C–D stretches of chloroacetyl bromide, deuterated, with 3 quanta

In chloroacetyl bromide (SMILES O=C(Br)CCl), with the dihedral O–C–C–Cl near 115°, take 2 C–D bonds that share their C atom (with D in place of H), and no other motion. With Δrᵢ a bond's extension and Morse parameters a = (1.94, 1.95) Å⁻¹, let xᵢ = aᵢΔrᵢ ∈ ℝ, pᵢ = −i∂/∂xᵢ and yᵢ = 1 − exp(−xᵢ). Masses, angles and B3LYP/def2-SVP force constants, rounded, give in cm⁻¹

H = 36.8p₁² + 37.2p₂² − 3.75p₁p₂ + 36300y₁² + 35600y₂² + 160y₁y₂.

With eigenvalues E₀ ≤ E₁ ≤ … counted by multiplicity, enclose the cluster E₆ to E₉, in which the bonds share 3 quanta. All claims are about this model, not about experiment.

Bounds, including derived ones and the highest Ritz value, are rounded outwards (lower ones down, upper ones up), and the fraction paid for each cross term is rounded up. Percentages come from the printed numbers.

Uncoupled, the Morse levels are 2311.571(v + ½) − 36.8(v + ½)² for bond 1 and 2301.582(v + ½) − 37.2(v + ½)² for bond 2. In products of those states the cluster's diagonal energies are 8781.5 for |30⟩; 8918.2 for |21⟩; 8906.6 for |12⟩; 8746.7 for |03⟩. Moving one quantum gives elements such as ⟨30|H|21⟩ = −87.5, ⟨21|H|12⟩ = −101.1 and ⟨12|H|03⟩ = −87.4; for harmonic bonds 1 and 2 with a single quantum it would be −1.875·31.17 + 80/31.17 = −55.9, where 31.17 is the geometric mean of √(36300/36.8) and √(35600/37.2). The eigenvalues of this block are the usual local-mode estimate, and are not bounds.

To count levels, pay for each cross term out of its two squares (2|ab| ≤ a² + b²). That leaves 0.949 of the pᵢ² terms and 0.997 of the yᵢ² terms, so H is at least a sum of Morse oscillators with levels 2248.474(v + ½) − 34.9232(v + ½)² for bond 1 and 2238.758(v + ½) − 35.3028(v + ½)² for bond 2. It gives E₆ ≥ 8518.6, which is 168 too low. But it has just 10 states with at most 3 quanta, and the lowest of the others, |04⟩, proves E₁₀ ≥ 10475.

That is 1434 above the highest Ritz value in those 10 products, 9041.20, so Temple's inequality, with that Ritz vector's variance, gives E₉ ≥ 9028.51. For the other levels it would divide by spacings inside the cluster. Lehmann's method needs only the outer gap: if (H − λ)(H − 10475) is negative on a j-dimensional space, then E_(10−j) > λ. The table gives the distance between Lehmann's and Ritz's bounds before rounding (but with their floating-point margins), for three levels and for the widest in the cluster, which is also given relative to the cluster's spread of 350.

quanta in the basis | functions | E₀ | E₆ | E₉ | widest | widest/spread | time
≤ 3 | 10 | 0.0014 | 8.9 | 13 | 13 | 3.7% | 20 ms
≤ 5 | 21 | 1.0×10⁻⁵ | 1.5 | 0.50 | 1.5 | 0.43% | 20 ms
≤ 7 | 36 | 2.7×10⁻⁷ | 0.010 | 0.011 | 0.013 | 0.0037% | 40 ms
≤ 9 | 55 | 1.4×10⁻⁷ | 0.00024 | 0.00024 | 0.00032 | 9.1×10⁻⁵% | 40 ms

The best enclosures are 2287.32734 ≤ E₀ ≤ 2287.32735 and the following. The last column is the Ritz state's weight on products with all quanta in one bond, uncertified.

level | enclosure | block's eigenvalue | which is | weight
E₆ | [8686.97722, 8686.97748] | 8690.07 | too high | 0.66
E₇ | [8738.69074, 8738.69104] | 8741.86 | too high | 0.87
E₈ | [8877.90593, 8877.90626] | 8881.26 | too high | 0.38
E₉ | [9036.82707, 9036.82732] | 9039.84 | too high | 0.09

The same calculation encloses the lower clusters. The lowest 2 levels of a cluster span [107.02, 107.03] with 1 quantum, [77.802, 77.803] with 2 and [51.713, 51.714] with 3. So for these C–D bonds the span provably shrinks from 1 to 3 quanta.

Gaps and ratios use the printed bounds unless stated. Intermediate decimals and uncertified values are each rounded from full precision.